The equation of state of the extended Hubbard model on the chain of edge-sharing hexagons

Spin-½ electrons move on an infinite one-dimensional lattice with sites A, B, C and D in each cell. Each cell's bonds, with the far end's cell offset in brackets, are of two types:
  α (legs): A–B, C–D, B–A(1), D–C(1), with t = 1
  β (rungs): A–C, with t = 1.5
Coordination numbers are 3 for A and C, and 2 for B and D.

  H = Σ_bonds [−t T_ij + V n_i n_j] + Σ_sites U d_i,

with T_ij = Σ_σ (c†_iσ c_jσ + h.c.), n_i = n_i↑ + n_i↓ and d_i = n_i↑ n_i↓. Here V = −0.5 and U = 8. Let e(n) be the ground-state energy per site at n electrons per site. What do bounds on it prove about the chemical potential, the charge gap at n = 3/2 and phase separation?

Bounds are rounded outwards (lower ones down, upper ones up), and the lines' intercepts down. Percentages come from the printed numbers.

Lower bounds come from Anderson's argument. In a symmetry-averaged state equivalent terms have equal means, so one cell of H − μ Σ n_i has the same mean as any cluster operator h with the same total coefficient for each type of term. That mean is at least the lowest level of h over all particle numbers. The equivalent sites are A ~ C and B ~ D. The coefficients are optimized on the sites B0 A1 B1 C1, and then on A0 B0 C0 D0 A1 B1 C1 D1, there with T_ij and S_i·S_j allowed on further pairs (S_i the spin at i), in 7 s a point. Sites are named by position, so B1 is site B of cell 1. Upper bounds are from matrix-product states of bond dimension up to 56. The gap between the two is given relative to the energy that the upper bound gains over uncorrelated sites, filled at random so as to minimize just the on-site terms.

At n = 3/2, with sites numbered from 1 as listed, the coefficients on four sites, at μ = 6.36, round to
  h = −4(T_12 + T_23)/2 − 1.5 T_24 + 13.16 d_2 + 2.84 d_4 + 16(d_1 + d_3)/2 − 2(n_1 n_2 + n_2 n_3)/2 − 0.5 n_2 n_4 − 10.87 n_2 − 1.85 n_4 − 12.72(n_1 + n_3)/2.
With 0, 1, 2, … electrons the lowest levels are about 0.00, −12.41, −21.24, −27.86, −30.73, −31.85, −32.056, −30.81, −28.88. The proved minimum gives e ≥ [−32.0562 + 6.36 × 6]/4 ≥ 1.525.

The table's other lower bounds, including all those on 8 sites, come from separate certificates that are not shown. Unless stated otherwise, what follows uses the better lower bound in each row. Each certificate holds at every density, as a line of slope μ below e(n).
n | lower bound, 4 sites | lower bound, 8 sites | upper bound | uncorrelated sites | gap | the better bound's line
1/4 | −0.722 | −0.684 | −0.641 | −0.039 | 7.1% | −0.071 − 2.455n
1/2 | −1.251 | −1.048 | −0.994 | −0.156 | 6.4% | −0.523 − 1.051n
3/4 | −1.315 | −1.239 | −1.168 | −0.352 | 8.7% | −1.095 − 0.192n
1 | −1.190 | −1.097 | −1.071 | −0.625 | 5.8% | −3.81 + 2.713n
5/4 | 0.045 | 0.132 | 0.204 | 1.023 | 8.8% | −7.108 + 5.792n
3/2 | 1.525 | 1.712 | 1.771 | 2.594 | 7.2% | −8.556 + 6.845n
7/4 | 3.433 | 3.466 | 3.511 | 4.086 | 7.8% | −10.433 + 7.942n
Exactly, e(0) = 0 and e(2) = 5.5.

Since e is convex, its slopes on either side of n lie between those of any chords to a lower and a higher density. The best chords give:
  n = 1/4: μ ≥ (−0.684 − 0)/0.25 ≥ −2.74 and μ ≤ (−0.994 + 0.684)/0.25 ≤ −1.24
  n = 1/2: μ ≥ (−1.048 + 0.641)/0.25 ≥ −1.63 and μ ≤ (−1.168 + 1.048)/0.25 ≤ −0.48
  n = 3/4: μ ≥ (−1.239 + 0.994)/0.25 ≥ −0.98 and μ ≤ (−1.071 + 1.239)/0.25 ≤ 0.68
  n = 1: μ ≥ (−1.097 + 1.168)/0.25 ≥ 0.28 and μ ≤ (0.204 + 1.097)/0.25 ≤ 5.21
  n = 5/4: μ ≥ (0.132 + 1.071)/0.25 ≥ 4.81 and μ ≤ (1.771 − 0.132)/0.25 ≤ 6.56
  n = 3/2: μ ≥ (1.712 − 0.204)/0.25 ≥ 6.03 and μ ≤ (3.511 − 1.712)/0.25 ≤ 7.20
  n = 7/4: μ ≥ (3.466 − 1.771)/0.25 ≥ 6.78 and μ ≤ (5.5 − 3.466)/0.25 ≤ 8.14
The charge gap at n = 3/2, the jump of the slope, is at most 7.20 − 6.03 = 1.17. Chords cannot show that it is positive.

If two densities coexist, e is linear between them. That rules out these pairs, and any that enclose them:
  0 and 1/2: mixed with weights 1/2 and 1/2, they have energy at least −0.524, but e(1/4) ≤ −0.641;
  1/4 and 3/4: mixed with weights 1/2 and 1/2, they have energy at least −0.962, but e(1/2) ≤ −0.994;
  1/2 and 1: mixed with weights 1/2 and 1/2, they have energy at least −1.073, but e(3/4) ≤ −1.168;
  3/4 and 5/4: mixed with weights 1/2 and 1/2, they have energy at least −0.554, but e(1) ≤ −1.071;
  1 and 3/2: mixed with weights 1/2 and 1/2, they have energy at least 0.307, but e(5/4) ≤ 0.204;
  5/4 and 7/4: mixed with weights 1/2 and 1/2, they have energy at least 1.799, but e(3/2) ≤ 1.771;
  3/2 and 2: mixed with weights 1/2 and 1/2, they have energy at least 3.606, but e(7/4) ≤ 3.511.

At a given μ the density minimizes e − μn. A line a + sn and a trial value Φ of e − μn then require a + (s − μ)n ≤ Φ.
  At μ = −0.5 the state with n = 3/4 reaches −0.793, so n ≥ (−0.793 + 0.523)/(−1.051 + 0.5) ≥ 0.49 and n ≤ (−0.793 + 3.810)/(2.713 + 0.5) ≤ 0.94.
  At μ = 1.5 the state with n = 1 reaches −2.571, so n ≥ (−2.571 + 1.095)/(−0.192 − 1.5) ≥ 0.87 and n ≤ (−2.571 + 3.810)/(2.713 − 1.5) ≤ 1.03.
  At μ = 4 the state with n = 1 reaches −5.071, so n ≥ (−5.071 + 3.810)/(2.713 − 4) ≥ 0.97 and n ≤ (−5.071 + 7.108)/(5.792 − 4) ≤ 1.14.
  At μ = 6 the state with n = 5/4 reaches −7.296, so n ≥ (−7.296 + 3.810)/(2.713 − 6) ≥ 1.06 and n ≤ (−7.296 + 8.556)/(6.845 − 6) ≤ 1.50.